Three spin-½ fermions in a harmonic trap with a barrier, in one dimension

Three spin-½ fermions (ħ = m = 1) move in the continuum on the whole line, in the potential v(x) = 0.5x² + exp(−(x − 0.25)²). They have the softened dipolar repulsion w(r) = 0.5/(r² + 0.5625)^(3/2). E is the lowest doublet, and E′ the lowest quartet.

Bounds, including those on v, orbital energies and Onsager's cost, are rounded outwards (lower ones down, upper ones up). Gaps come from the printed numbers.

Cutting the line at ±5 with Neumann conditions can only lower E, and v ≥ 12.500 outside. With one, two or three particles out there, their repulsion dropped and the rest bounded as below, the energy is at least 2.688 + 12.500 = 15.188, 1.129 + 2 × 12.500 = 26.129 or 3 × 12.500 = 37.500. So a lower bound for |x| < 5 holds on the whole line, up to 15.188.

Inside the cuts, orbitals 1 to 5 have energies of at least 1.129, 1.855, 2.774, 3.727, 4.697. Dropping w gives E ≥ 2 × 1.129 + 1.855 = 4.113.

Onsager: w is positive definite, so the three particles with countercharges 0.7, 0.9 and 0.8 at −1.25, −0.25 and 1.25 have energy ≥ 0, self-terms included. In place of their repulsion, v gains 0.7w(|x + 1.25|) + 0.9w(|x + 0.25|) + 0.8w(|x − 1.25|), at a cost of ½(3 + 0.7² + 0.9² + 0.8²)w(0) + 0.63w(1) + 0.72w(1.5) + 0.56w(2.5) ≤ 3.181. The new levels inside the cuts give E ≥ 2 × 2.154 + 2.689 − 3.181 = 3.816, worse than dropping w.

A preliminary trial state gives E ≤ 4.99. Bazley's inequality w ≥ P[P(w + c)⁻¹P]⁻¹P − c holds for any projection P and shift c > 0. If P keeps the orbital products with energy under the cutoff 4.99 + 3c, all others stay at or above 4.99, and a finite matrix gives the bound. Projected singly, the pairs in the orbitals (1,1,2), even or odd under exchange, would trade means for harmonic means:
pair | number | ⟨w⟩ | 1/⟨1/(w + 0.2)⟩ − 0.2
(1,1) even | 1 | 0.500 | 0.295
(1,2) odd | 1.5 | 0.322 − 0.193 ≈ 0.129 | 0.088
(1,2) even | 0.5 | 0.322 + 0.193 ≈ 0.515 | 0.305
First order is about 4.113 + 0.500 + 1.5 × 0.129 + 0.5 × 0.515 ≈ 5.064. The cutoff 5.59 keeps three doublets and gives 4.763. The best trial state's main configurations in the first eight orbitals have these uncertified weights.
orbitals | energy | in that matrix's lowest state | in the best trial state
(1,1,2) | 2 × 1.129 + 1.855 = 4.113 | 0.9964 | 0.9599
(1,2,3) | 1.129 + 1.855 + 2.774 = 5.758 | left out | 0.0209
(1,1,4) | 2 × 1.129 + 3.727 = 5.985 | left out | 0.0081
(1,1,3) | 2 × 1.129 + 2.774 = 5.032 | 0.0035 | 0.0049
(2,3,3) | 1.855 + 2 × 2.774 = 7.403 | left out | 0.0019
(1,2,5) | 1.129 + 1.855 + 4.697 = 7.681 | left out | 0.0007
(2,2,4) | 2 × 1.855 + 3.727 = 7.437 | left out | 0.0006
all others | – | 0.0001 | 0.0030

Rayleigh–Ritz with walls at ±5 gives upper bounds, and gaps are relative to w's effect, 0.870.
c | cutoff | Neumann states | lower | upper | gap | time
0.2 | 5.59 | 3 | 4.76 | 5.06 | 34% | 80 ms
0.7 | 7.09 | 11 | 4.910 | 5.004 | 11% | 90 ms
1.5 | 9.49 | 32 | 4.965 | 4.989 | 2.8% | 90 ms
3 | 13.99 | 120 | 4.9795 | 4.9837 | 0.48% | 0.12 s
7 | 25.99 | 863 | 4.98243 | 4.98269 | 0.030% | 1.1 s
At the fixed cutoff 13.99, c = 0.15 gives 4.9564, c = 1.5 gives 4.9764, c = 3 gives 4.9795 and c = 3.3 gives only the omitted states' 13.99 − 3 × 3.3 = 4.09. Altogether 4.98243 ≤ E ≤ 4.98269.

The same method encloses the other state.
state | bound without w (inside the cuts) | main orbitals and weight | lower | upper | minus E
lowest quartet | 5.758 | (1,2,3), 99% | 6.161457 | 6.161508 | [1.178767, 1.179078]

Other repulsions give:
w | E | E′ − E
0.05/(r² + 0.5625)^(3/2) | [4.20909, 4.20912] | [1.59297, 1.59302]
0.125/(r² + 0.5625)^(3/2) | [4.34708, 4.34718] | [1.51709, 1.51722]
0.25/(r² + 0.5625)^(3/2) | [4.56866, 4.56898] | [1.39681, 1.39720]
0.75/(r² + 0.5625)^(3/2) | [5.3581, 5.3596] | [0.98797, 0.98986]